Two electrons on a ring with a barrier

Two electrons (ħ = m = 1) move in the continuum on a ring of circumference 16, with −8 ≤ x ≤ 8, in the potential v(x) = 2χ[−0.25, 0.25], where χ is 1 on its interval and 0 elsewhere. They have the softened Coulomb repulsion w(r) = 0.5/√(r² + 0.0625) along the chord r = (16/π)|sin(πΔx/16)|. E is the lowest singlet without flux. What does a flux Φ of half a quantum do?

Bounds, including those on w and one-electron levels, are rounded outwards (lower ones down, upper ones up). Tabulated gaps come from the printed numbers.

The lowest one-electron levels are:
Φ | orbital | free wavenumber | energy to first order in v | certified at least
0 | 1 | 0 | 0 + 0.063 | 0.015
0 | 2, 3 | ±(1/8)π | 0.077 + 0.063 ± 0.062 | 0.077, 0.143
0 | 4, 5 | ±(1/4)π | 0.308 + 0.063 ± 0.061 | 0.309, 0.405
½ | 1, 2 | ±(1/16)π | 0.019 + 0.063 ± 0.062 | 0.019, 0.063
Dropping w gives E ≥ 2 × 0.015 = 0.030, and w ≥ w(16/π) ≥ 0.098 raises that to 0.128.

A preliminary trial state gives E ≤ 0.21. Bazley's inequality w ≥ P[P(w + c)⁻¹P]⁻¹P − c holds for any projection P and shift c > 0. If P keeps the orbital products with energy under the cutoff 0.21 + c, all others stay at or above 0.21, and a finite matrix gives the bound. For the orbitals (1,1) alone, ⟨w⟩ ≈ 0.329 would become 1/2.435 − 0.2 ≈ 0.211 at c = 0.2. The cutoff 0.41 keeps eight singlets and gives 0.199. The best trial state's main configurations in the first eight orbitals have these uncertified weights.
orbitals | energy | in that matrix's lowest state | in the best trial state
(1,1) | 2 × 0.015 = 0.030 | 0.6814 | 0.6553
(2,2) | 2 × 0.077 = 0.154 | 0.2067 | 0.2225
(1,3) | 0.015 + 0.143 = 0.158 | 0.0946 | 0.1015
(3,3) | 2 × 0.143 = 0.286 | 0.0157 | 0.0177
(2,4) | 0.077 + 0.309 = 0.386 | 0.0016 | 0.0019
(4,4) | 2 × 0.309 = 0.618 | left out | 0.0004
(5,5) | 2 × 0.405 = 0.810 | left out | 0.0002
all others | – | under 0.0005 | 0.0005

Rayleigh–Ritz gives upper bounds, and gaps are relative to w's effect, 0.170.
c | cutoff | states | lower | upper | gap | time
0.2 | 0.41 | 8 | 0.1992 | 0.2015 | 1.4% | 20 ms
1 | 1.21 | 24 | 0.20011 | 0.20077 | 0.39% | 20 ms
3 | 3.21 | 69 | 0.20035 | 0.20051 | 0.094% | 30 ms
10 | 10.21 | 217 | 0.200418 | 0.200446 | 0.016% | 80 ms
30 | 30.21 | 626 | 0.200425 | 0.200438 | 0.0076% | 0.58 s
So 0.200425 ≤ E ≤ 0.200438. Even without w, the enclosures of the orbital energies would leave a gap of 5.5×10⁻⁶. The trial state has ⟨w⟩ ≈ 0.122 and largest natural occupations 1.482, 0.449, 0.068, 0.001.

The same method encloses the other states.
state | bound without w | main orbitals and weight | lower | upper | minus E
lowest triplet at Φ = 0 | 0.092 | (1,2), 98% | 0.2131427 | 0.2131493 | [0.0127047, 0.0127243]
lowest singlet at Φ = ½ | 0.038 | (1,1), 56% | 0.210395 | 0.210415 | [0.009957, 0.009990]
lowest triplet at Φ = ½ | 0.082 | (1,2), 98% | 0.203394 | 0.203408 | [0.002956, 0.002983]
The flux raises the ground state by between 0.002956 and 0.002983. The ground state is a singlet at Φ = 0 and a triplet at Φ = ½.

Other repulsions give:
w | ground state at Φ = 0 | at Φ = ½ | shift
0.05/√(r² + 0.0625) | singlet [0.06083, 0.06084] | singlet [0.06970, 0.06971] | [0.00886, 0.00888]
0.125/√(r² + 0.0625) | singlet [0.09391, 0.09393] | singlet [0.10409, 0.10411] | [0.01016, 0.01020]
0.25/√(r² + 0.0625) | singlet [0.13493, 0.13495] | triplet [0.14434, 0.14436] | [0.00939, 0.00943]
0.75/√(r² + 0.0625) | singlet [0.25971, 0.25973] | triplet [0.26091, 0.26093] | [0.00118, 0.00122]